Onsager's bound for 12 ions in an anisotropic harmonic trap

12 classical point ions move in three dimensions, each of charge q = 1. A pair at distance r has the energy qq′/r, and the trap gives each particle (x² + 9y² + 16z²)/2. Enclose the lowest energy E₀.

Bounds are rounded outwards (lower ones down, upper ones up), and the balanced spring constants down. Gaps come from the printed bounds.

Onsager's idea is to smear each charge over a ball of radius a. By Newton's theorem that can only lower the repulsions, and it adds the self-energy 3q²/(5a). The result is a charged fluid, whose energy is convex in its density, so it can't lie below the fluid's equilibrium.

The fluid. A uniform ellipsoid with charge Q = 12 cancels the trap if its semi-axes have the product 3Q/26 = 18/13 and its depolarizing factors are 1/26, 9/26 and 8/13. The semi-axes X, Y, Z = 3.8499, 0.793, 0.4536 balance spring constants of 0.9998, 8.9979, 15.9982, just below the true ones, which keeps the bound valid. Its energy is 0.9Q² R_F(X², Y², Z²) = 129.6 × 0.660258 ≈ 85.569, with Carlson's elliptic integral.

Smearing also raises a particle's trap energy by (13/5)qa². The two costs are least at a³ = (3/26)q, when the ball has the fluid's density, and then total 0.9q²/a. So a = 0.4868, and with the unrounded a each particle costs 1.84867. Subtracting 22.184 gives E₀ ≥ 63.385.

The best of 300 numerical descents gives 63.385 ≤ E₀ ≤ 64.021. Smearing adds 0.5688 to each of its second moments Σqx², which the table compares with the fluid's.
axis | fluid's edge | farthest particle | fluid's moment | crystal's | smeared crystal's
x | 3.85 | 2.91 | 35.57 | 34.09 | 34.66
y | 0.79 | 0.35 | 1.509 | 0.9542 | 1.523
z | 0.45 | 0.00 | 0.4938 | 0 | 0.5688

Overlapping balls account for 7.1% of the gap (uncertified, from unrounded values): 17 pairs within 0.97, the closest at 0.75. The rest is the smeared crystal's energy above the fluid's. Relative to the correlation energy, 21.55, by which the crystal undercuts the 85.569 of the fluid, the gap is 3.0%. Other shapes, each at its best size, do no better:
smearing | lower bound | gap
hollow spheres | 62.27 | 8.1%
Gaussian clouds | 62.63 | 6.5%

By the virial theorem the trap holds a third of E₀, so in any ground state its energy is between 21.128 and 21.341.